Order of two Bloch levels at H in a hexagonal lattice with space group P6̄m2

A particle in the infinite continuum has H = −∇² + V, with

V = 0.05 C₁ + 0.05 C₂
C₁ = sin x − sin y − sin(x − y)
C₂ = [cos x + cos y + cos(x − y)] cos z

The coordinates are the phases bᵢ·r of the cell's reciprocal basis, so ∇² = ∂x² + ∂x∂y + ∂y² + 0.5∂z², with energies in units of ħ²b₁²/2m. Reciprocal vectors G = (h, j, l) have integer entries, and |G|² = h² + hj + j² + 0.5l².

At Bloch vectors ±k, with k = (1/3, 1/3, 1/2), sector A is even under (x, y, z) → (−x + y, y, z) and (x, x − y, −z). Sector B is even under (−x + y, y, z), and odd under (−x + y, −x, −z). Bound their lowest levels, E_A and E_B, and Δ = E_B − E_A.

Bounds are rounded outwards (lower ones down, upper ones up), and each term in a sum's upper bound is rounded up. Percentages and bounds on Δ come from the printed numbers.

Term by term V ≥ −(0.05×3 + 0.05×3) = −0.3, and subdividing the cell proves V ≥ v = −0.205.

Sector A has symmetrized waves of kinetic energy 11/24, 35/24, 35/24, …, of which seven are needed.

function | kinetic energy t | mean square
f₁ = [cos(2x/3 − y/3) + cos(x/3 − 2y/3) + cos(x/3 + y/3)] cos(z/2) | 11/24 | 3/4
f₂ = [cos(4x/3 − 2y/3) + cos(2x/3 − 4y/3) + cos(2x/3 + 2y/3)] cos(z/2) | 35/24 | 3/4
f₃ = [cos(2x/3 − y/3) + cos(x/3 − 2y/3) + cos(x/3 + y/3)] cos(3z/2) | 35/24 | 3/4
f₄ = [cos(5x/3 − 4y/3) + cos(5x/3 − y/3) + cos(4x/3 − 5y/3) + cos(4x/3 + y/3) + cos(x/3 − 5y/3) + cos(x/3 + 4y/3)] cos(z/2) | 59/24 | 3/2
f₅ = [sin(5x/3 − 4y/3) − sin(5x/3 − y/3) + sin(4x/3 − 5y/3) − sin(4x/3 + y/3) − sin(x/3 − 5y/3) + sin(x/3 + 4y/3)] cos(z/2) | 59/24 | 3/2
f₆ = [cos(4x/3 − 2y/3) + cos(2x/3 − 4y/3) + cos(2x/3 + 2y/3)] cos(3z/2) | 59/24 | 3/4
f₇ = [cos(5x/3 − 4y/3) + cos(5x/3 − y/3) + cos(4x/3 − 5y/3) + cos(4x/3 + y/3) + cos(x/3 − 5y/3) + cos(x/3 + 4y/3)] cos(3z/2) | 83/24 | 3/2

C₁f₁ = −(1/2) f₅
C₂f₁ = (1/2) f₁ + (1/2) f₂ + (1/2) f₃ + (1/4) f₄ + (1/2) f₆ + (1/4) f₇
Vf₁ = 0.025 f₁ + 0.025 f₂ + 0.025 f₃ + 0.0125 f₄ − 0.025 f₅ + 0.025 f₆ + 0.0125 f₇

So f₁ has energy θ = 11/24 + 0.025 = 29/60, and squared couplings (after normalization) w₂ = 0.025² = 0.000625, w₃ = 0.025² = 0.000625, w₄ = 0.0125²×2 = 0.0003125, w₅ = 0.025²×2 = 0.00125, w₆ = 0.025² = 0.000625 and w₇ = 0.0125²×2 = 0.0003125. Orthogonal to f₁, H ≥ t + v ≥ 35/24 − 0.205 = 94/75. By the Schur complement, any E below 94/75 with Σ w/(t + v − E) ≤ θ − E is a lower bound. At E = 0.4803 the sum is 0.00125/(23191/30000) + 0.0021875/(53191/30000) + 0.0003125/(83191/30000) ≤ 0.00162 + 0.00124 + 0.00012 = 0.00298, and θ − E = 91/30000, so E_A ≥ 0.4803. Temple's inequality, with variance Σw = 0.00375 and the second level at least 94/75, gives 29/60 − 0.00375/0.77 ≥ 0.4784. V averages 0 in f₂, so f₁ + u f₂ has energy (29/60 + 0.05 u + (35/24) u²)/(1 + u²), and u = −0.026 gives E_A ≤ 0.4827.

Sector B starts at t = 11/24, 35/24, 35/24, …, of which seven are needed.

function | t | mean square
g₁ = [cos(2x/3 − y/3) + cos(x/3 − 2y/3) + cos(x/3 + y/3)] sin(z/2) | 11/24 | 3/4
g₂ = [cos(4x/3 − 2y/3) + cos(2x/3 − 4y/3) + cos(2x/3 + 2y/3)] sin(z/2) | 35/24 | 3/4
g₃ = [cos(2x/3 − y/3) + cos(x/3 − 2y/3) + cos(x/3 + y/3)] sin(3z/2) | 35/24 | 3/4
g₄ = [sin(5x/3 − 4y/3) − sin(5x/3 − y/3) + sin(4x/3 − 5y/3) − sin(4x/3 + y/3) − sin(x/3 − 5y/3) + sin(x/3 + 4y/3)] sin(z/2) | 59/24 | 3/2
g₅ = [cos(5x/3 − 4y/3) + cos(5x/3 − y/3) + cos(4x/3 − 5y/3) + cos(4x/3 + y/3) + cos(x/3 − 5y/3) + cos(x/3 + 4y/3)] sin(z/2) | 59/24 | 3/2
g₆ = [cos(4x/3 − 2y/3) + cos(2x/3 − 4y/3) + cos(2x/3 + 2y/3)] sin(3z/2) | 59/24 | 3/4
g₇ = [cos(5x/3 − 4y/3) + cos(5x/3 − y/3) + cos(4x/3 − 5y/3) + cos(4x/3 + y/3) + cos(x/3 − 5y/3) + cos(x/3 + 4y/3)] sin(3z/2) | 83/24 | 3/2

C₁g₁ = −(1/2) g₄
C₂g₁ = −(1/2) g₁ − (1/2) g₂ + (1/2) g₃ − (1/4) g₅ + (1/2) g₆ + (1/4) g₇
Vg₁ = −0.025 g₁ − 0.025 g₂ + 0.025 g₃ − 0.025 g₄ − 0.0125 g₅ + 0.025 g₆ + 0.0125 g₇

Here θ = 11/24 − 0.025 = 13/30, and w₂ = 0.025² = 0.000625, w₃ = 0.025² = 0.000625, w₄ = 0.025²×2 = 0.00125, w₅ = 0.0125²×2 = 0.0003125, w₆ = 0.025² = 0.000625 and w₇ = 0.0125²×2 = 0.0003125. E must stay below 35/24 − 0.205 = 94/75. At E = 0.4304 the sum is 0.00125/(1543/1875) + 0.0021875/(3418/1875) + 0.0003125/(5293/1875) ≤ 0.00152 + 0.00120 + 0.00012 = 0.00284, and θ − E = 11/3750, so E_B ≥ 0.4304. Temple's inequality, with variance Σw = 0.00375, gives 13/30 − 0.00375/0.82 ≥ 0.4287. V averages 0 in g₂, so g₁ + u g₂ has energy (13/30 − 0.05 u + (35/24) u²)/(1 + u²), and u = 0.024 gives E_B ≤ 0.4328.

So far −0.0523 ≤ Δ ≤ −0.0475, which already puts B lower. Now let P project on a sector's n functions of least kinetic energy, listed above or not. Ritz's upper bound ignores the rest. Schur's lower bound keeps the couplings to them, but lowers V to −0.205 among them. Aronszajn's lowers W = V + 0.205 ≥ 0 to WP(PWP)⁻¹PW, and also bounds the second level, which Temple's inequality needs.

sector | n | Ritz (upper) | Schur | Aronszajn | Temple | (upper − best lower)/splitting | time
A | 1 | 0.4834 | 0.4803 | 0.4804 | 0.4784 | 6.0% | 5 ms
A | 3 | 0.4821 | 0.4807 | 0.4807 | 0.4794 | 2.8% | 4 ms
A | 9 | 0.4808572 | 0.4808558 | 0.4808558 | 0.4808512 | 0.0028% | 4 ms
A | 21 | 0.48085594 | 0.48085589 | 0.48085589 | 0.48085566 | 0.00010% | 5 ms
B | 1 | 0.4334 | 0.4305 | 0.4305 | 0.4287 | 5.8% | 3 ms
B | 3 | 0.4321 | 0.4307 | 0.4307 | 0.4295 | 2.8% | 4 ms
B | 9 | 0.4309180 | 0.4309167 | 0.4309167 | 0.4309127 | 0.0026% | 4 ms
B | 21 | 0.43091683 | 0.43091679 | 0.43091679 | 0.43091657 | 8.0×10⁻⁵% | 5 ms

Hence −0.04993915 ≤ Δ ≤ −0.04993906, and B is lower. Among all the levels at this k (uncertified), E_A is band 4 and E_B is band 3.

First-order perturbation theory gives Δ = −0.05. Second order gives 29/60 − 0.00125/1 − 0.0021875/2 − 0.0003125/3 ≈ 0.4808854 for A, which is provably too high, by about 0.059% of |Δ|. For B it gives 13/30 − 0.00125/1 − 0.0021875/2 − 0.0003125/3 ≈ 0.4308854, which is provably too low, by about 0.063% of |Δ|.

Against E_A ≈ 0.480855898 (from a more precise calculation), at n = 9 the Ritz value, 0.480857155, is 0.000001257 too high and the Schur bound, 0.480855840, is 0.000000058 too low. The omitted part of the state has mean kinetic energy 4.8 and mean potential −0.02 (uncertified), where the bound assumes −0.205. Giving every omitted function the least of their kinetic energies, 107/24, makes the Schur bound 0.480855674, which multiplies its error by 3.9. Using the floor −0.3 instead makes the Schur bound 0.480855810, which multiplies its error by 1.5.